TM gap above band 6 of a hexagonal photonic crystal of round rods, with plane group p6

Light in the plane of an infinite crystal obeys −∇²E = (2πν)² εE, for the field perpendicular to the plane, where ν is 1 over the vacuum wavelength. The cell is spanned by two unit vectors 120° apart. With centres in fractional coordinates, ε = 12 in discs of radius 0.07 centred at (0.15, 0.7), (0.3, 0.45), (0.45, 0.15), (0.55, 0.85), (0.7, 0.55) and (0.85, 0.3); and ε = 1 elsewhere. Bound max ν₆(k) and min ν₇(k) over the Brillouin zone.

Bounds, including that on |k|, are rounded outwards (lower ones down, upper ones up). So are the percentages that bound gap/midgap, which come from the printed bounds on ν.

Wave vectors are listed in the reciprocal basis, so exp(2πi G·r) is periodic for integers G = (h, j), and |G|² = (4/3)[h² + hj + j²]. The discs fill f = 6×π×0.07²/(√3/2) ≈ 0.10665 of the cell. So ε has mean 2.173 and Fourier coefficients 11 × f F S, where F = 2J₁(x)/x at x = 2π|G| × radius, and S is the mean of exp(−2πi G·r) over the centres. These are the first few, with each entry calculated from unrounded values:

G | G² | x | F | S | coefficient
(1, 0) | 4/3 | 0.51 | 0.968 | −0.224 | −0.255
(1, 1) | 4 | 0.88 | 0.906 | −0.074 | −0.078
(2, 0) | 16/3 | 1.02 | 0.876 | −0.103 | −0.106
(1, 2) | 28/3 | 1.34 | 0.791 | −0.214 | −0.199
(2, 1) | 28/3 | 1.34 | 0.791 | 0.967 | 0.897
(3, 0) | 12 | 1.52 | 0.737 | −0.243 | −0.210
(2, 2) | 16 | 1.76 | 0.660 | −0.333 | −0.258

Write [g] for a function's matrix in the kept plane waves. Ritz's method, with [ε], gives upper bounds. By Cauchy–Schwarz, multiplication by a positive g is at least the operator that is [1/g]⁻¹ on those waves and 0 on the rest. Apply that to g = c − ε, with a constant c > 12. The omitted waves then decouple and see ε = c. So replacing [ε] by c − [1/g]⁻¹ gives lower bounds, so long as each omitted wave has |k + G|² ≥ cν².

Symmetry and time reversal leave 1/6 of the zone, a triangle with corners Γ = (0, 0), K′ = (2/3, −1/3) and K = (1/3, 1/3). There |k| ≤ 0.6667, so c = (least omitted |G| − 0.6667)²/1.11², rounded down, serves up to ν = 1.11. Where a coarse search puts the edges:

waves | next G² | c | ν₆ at (5/12, 1/6) | ν₇ at Γ | time
13 | 16/3 | 2.19 | ≤ 0.897, no lower bound | ≤ 1.044, no lower bound | 4 ms
43 | 52/3 | 9.92 | ≤ 0.777, no lower bound | ≤ 1.021, no lower bound | 5 ms
121 | 48 | 31.8 | [0.725, 0.746] | [0.994, 1.010] | 33 ms
349 | 388/3 | 93 | [0.7393, 0.7432] | [1.0031, 1.0049] | 0.3 s

With 349 waves, the symmetry points and corners have:

k | vacuum ν² | ν₆ | ν₇
Γ | 0, 4/3 (×6) | [0.670, 0.674] | [1.003, 1.005]
M = (1/2, 0) | 1/3 (×2), 1 (×2), 7/3 (×4) | [0.737, 0.742] | [1.036, 1.039]
K′ | 4/9 (×3), 16/9 (×3), 28/9 (×6) | [0.738, 0.743] | [1.037, 1.040]

The quadratic form is convex in k. So on a triangle, the top Ritz value in the centre's six lowest states is greatest at a corner, and bounds ν₆ from above. Five triangles give ν₆ ≤ 0.7692:

corners | its ν there
Γ, (1/3, −1/6), (1/6, 1/6) | 0.6964, 0.7440, 0.7450
(1/6, 1/6), (1/3, −1/6), (1/3, 1/12) | 0.7349, 0.7391, 0.7450
(1/6, 1/6), (1/3, 1/12), K | 0.7405, 0.7422, 0.7566
(1/3, −1/6), (1/2, 0), K | 0.7508, 0.7445, 0.7692
(1/3, −1/6), K′, (1/2, 0) | 0.7456, 0.7530, 0.7573

For ν₇, take the lower-bound form, replace it by its tangent in k at the centre, and add a large penalty, of rank six, on its own six lowest states there. The least eigenvalue is then at most ν₇², and concave in k, so it's least at a corner. Five triangles give ν₇ ≥ 0.9763:

corners | its ν there
Γ, (1/3, −1/6), (1/6, 1/6) | 0.9771, 1.0026, 1.0022
(1/6, 1/6), (1/3, −1/6), (1/3, 1/12) | 1.0116, 1.0000, 1.0266
(1/6, 1/6), (1/3, 1/12), K | 1.0152, 1.0256, 1.0177
(1/3, −1/6), (1/2, 0), K | 0.9763, 1.0313, 0.9919
(1/3, −1/6), K′, (1/2, 0) | 1.0076, 1.0190, 1.0167

Now bisect the worst cell repeatedly, each half keeping its parent's bound if that is better.

triangles | max ν₆ ≤ | min ν₇ ≥ | gap/midgap ≥ | time
1 + 1 | 0.7964 | 0.9129 | 13.6% | 0.1 s
5 + 5 | 0.7692 | 0.9763 | 23.7% | 0.6 s
20 + 20 | 0.7464 | 1.0029 | 29.3% | 2.5 s
80 + 80 | 0.7438 | 1.0031 | 29.6% | 9.5 s
240 + 80 | 0.7434 | 1.0031 | 29.7% | 14 s

So 0.7434 < ν < 1.0031 has no TM mode. Conversely ν₆ ≥ 0.7393 at (5/12, 1/6) and ν₇ ≤ 1.0049 at Γ, which encloses both edges and limits the ratio to 30.5%. Before rounding, the cutoff's uncertainty in those two levels makes up 97% of the enclosures' combined width. The Ritz states of ν₆ at (1/4, 1/4) and ν₇ at Γ hold 90% and 22% of their electric energy where ε = 12.

TE modes fill this gap: band 3 runs from below 0.615 at K′ to above 0.981 at Γ and band 4 runs from below 0.914 at M = (1/2, 0) to above 1.109 at K′.

With 151 waves and other sizes:

radius | max ν₆ | min ν₇
0.055 | [0.818, 0.859] | [1.033, 1.046]
0.065 | [0.749, 0.778] | [1.007, 1.020]
0.075 | [0.694, 0.717] | [0.975, 0.991]
0.085 | [0.649, 0.669] | [0.931, 0.952]

Raising ε anywhere lowers every frequency, so 0.859 < ν < 0.931 stays free of TM modes even if each radius errs independently by up to 0.015.